Pairing of 14 active electrons in levels of a ring: quasi-spin bounds

Above two frozen levels, the model keeps five levels (m=±2, m=±3, m=±4, m=±5, m=±6) at ε = 0, 5, 12, 21, 32 (in model units), with room for 2, 2, 2, 2, 2 time-reversed pairs. Of the 14 electrons, one in m=±5 and one in m=±6 stay unpaired (seniority 2), and their fixed energy 53 is left out. With p_j pairs in level j, and S₊ = Σ S_j₊ creating a pair in any state,
H = 10 p₂ + 24 p₃ + 42 p₄ + 64 p₅ − G S₊S₋, G = 4.
Bound the lowest energy E in this sector.

Bounds are rounded outwards (lower ones down, upper ones up), and the terms that go into them to the safe side. Gaps come from the printed numbers, unless stated otherwise.

Blocking leaves Ω = 2, 2, 2, 1, 1 places for 6 pairs. The levels are quasi-spins 1, 1, 1, 1/2, 1/2, with S_j₊S_j₋ = p_j(Ω_j − p_j + 1). The Fermi sea p = (2, 2, 2, 0, 0) gives E ≤ 68 − 4·(2·1 + 2·1 + 2·1) = 44. The total quasi-spin is ≤ 4, so its Casimir gives S₊S₋ ≤ 6·3 = 18 and E ≥ 68 − 4·18 = −4. The state φ that attains 18 fills each level to 3/4, and has energy (3/4)·174 − 72 ≤ 58.50.

Schur complement. The state φ draws 6 of 8 places without replacement, so its energy variance is (6·2/7)·[7212/8 − (174/8)²] ≤ 734.465. Orthogonal to φ the quasi-spin is ≤ 3, so S₊S₋ ≤ 5·2 and H ≥ 68 − 4·10 = 28. The lower root of (58.5 − E)(28 − E) = 734.465 gives E ≥ 12.15.

Cauchy–Schwarz. Here the hole ordering S₊S₋ = S₋S₊ + 4 does better. With weights w = 0.13, 0.156, 0.214, 0.206, 0.294 of sum 1, S₋S₊ ≤ Σ S_j₋S_j₊/w_j, so H ≥ Σ f_j(p_j) − 16 with convex f_j:
f₁ = −(4/0.13)(p + 1)(2 − p), increments 0, 61.54
f₂ = 10 p − (4/0.156)(p + 1)(2 − p), increments 10.00, 61.28
f₃ = 24 p − (4/0.214)(p + 1)(2 − p), increments 24.00, 61.38
f₄ = 42 p − (4/0.206)(p + 1)(1 − p), increments 61.42
f₅ = 64 p − (4/0.294)(p + 1)(1 − p), increments 77.61
The 6 smallest increments end at 61.42 (next: 61.54) and give p = (1, 2, 2, 1, 0), so E ≥ −61.539 + 20 + 48 + 42 − 13.606 − 16 ≥ 18.85.

Two-level pieces. Write H as a sum of four pieces, each with one step of the spectrum and a share of G, so that E is at least the sum of their minima. With q pairs above level k, a piece is tridiagonal in q, for two quasi-spins that Perron–Frobenius makes maximal.
k | piece | quasi-spins | q | lowest ≥
1 | 10 q − 0.04 S₊S₋ | 1, 3 | 4 to 6 | 39.436
2 | 14 q − 0.92 S₊S₋ | 2, 2 | 2 to 4 | 17.241
3 | 18 q − 2.04 S₊S₋ | 3, 1 | 0 to 2 | −18.163
4 | 22 q − 1 S₊S₋ | 7/2, 1/2 | 0 to 1 | −12.644
Piece 1 has diagonal (39.44, 49.52, 59.76) and off-diagonal −0.04·(√20, √12). Shifted by −39.436, its pivots are 0.00400, 2.08, 20 > 0.
Piece 2 has diagonal (18.8, 30.96, 46.8) and off-diagonal −0.92·(√24, √24). Shifted by −17.241, its pivots are 1.56, 0.689, 0.081 > 0.
Piece 4 has diagonal (−12, 6) and off-diagonal −1·(√12). Shifted by 12.644, its pivots are 0.644, 0.010 > 0.
Summing all four, E ≥ 25.87.

Barta. No off-diagonal element of H is positive, so E is at least the least local energy Hψ/ψ of any ψ > 0. With the amplitude Π x_j^p_j on each placement of the 6 pairs, Hψ/ψ = Σ 2ε_j p_j − G[6 + (Σ p_j/x_j)(Σ (Ω_j − p_j) x_j)]. For x = 1, 0.8521, 0.6452, 0.2729, 0.1725, the five lowest of the 13 fillings p and the highest are
(2, 2, 0, 1, 1): 126 − 4·(6 + 13.809·1.2904) ≥ 30.72
(2, 2, 1, 1, 0): 86 − 4·(6 + 9.562·0.8177) ≥ 30.72
(2, 2, 2, 0, 0): 68 − 4·(6 + 7.447·0.4454) ≥ 30.73
(0, 2, 2, 1, 1): 174 − 4·(6 + 14.9085·2) ≥ 30.73
(2, 0, 2, 1, 1): 154 − 4·(6 + 14.562·1.7042) ≥ 30.73
(1, 2, 2, 0, 1): 132 − 4·(6 + 12.245·1.2729) ≥ 45.65
So E ≥ 30.72.

The projected BCS state (S₁₊ + 0.82 S₂₊ + 0.57 S₃₊ + 0.24 S₄₊ + 0.13 S₅₊)⁶|blocked⟩/6! has a squared norm of about 0.0896, the t⁶ coefficient of (1 + t)² (1 + 0.6724 t)² (1 + 0.3249 t)² (1 + 0.0576 t) (1 + 0.0169 t). It has ⟨p⟩ ≈ 1.91, 1.87, 1.73, 0.367, 0.126 and, from unrounded values, Σ 2ε_j⟨p_j⟩ ≤ 83.6553 and ⟨S₊S₋⟩ ≥ 12.64562, so E ≤ 83.6553 − 4·12.64562 ≤ 33.073. Barta's least and greatest local energies Hψ/ψ for a converged ψ > 0 (13 components, 10 ms) give 32.950 ≤ E ≤ 32.951, with ⟨p⟩ ≈ 1.91, 1.87, 1.74, 0.364, 0.117. That upper bound is a gain of 11.049 on the sea, of which this projected state misses 1.1%.

The column G = 4 gives the gap from each lower bound above to 32.951, as a share of that gain. The other two use their own gains, and retuned, unrounded bounds.
method | G = 1 | G = 4 | G = 16 | time
Casimir | 2820% | 334% | 41% | <1 ms
Schur | 3595% | 188% | 2.6% | <1 ms
Cauchy–Schwarz | 631% | 128% | 25% | 40 ms
two-level pieces | 138% | 64% | 2.8% | 60 ms
Barta | 64% | 20% | 0.73% | 20 ms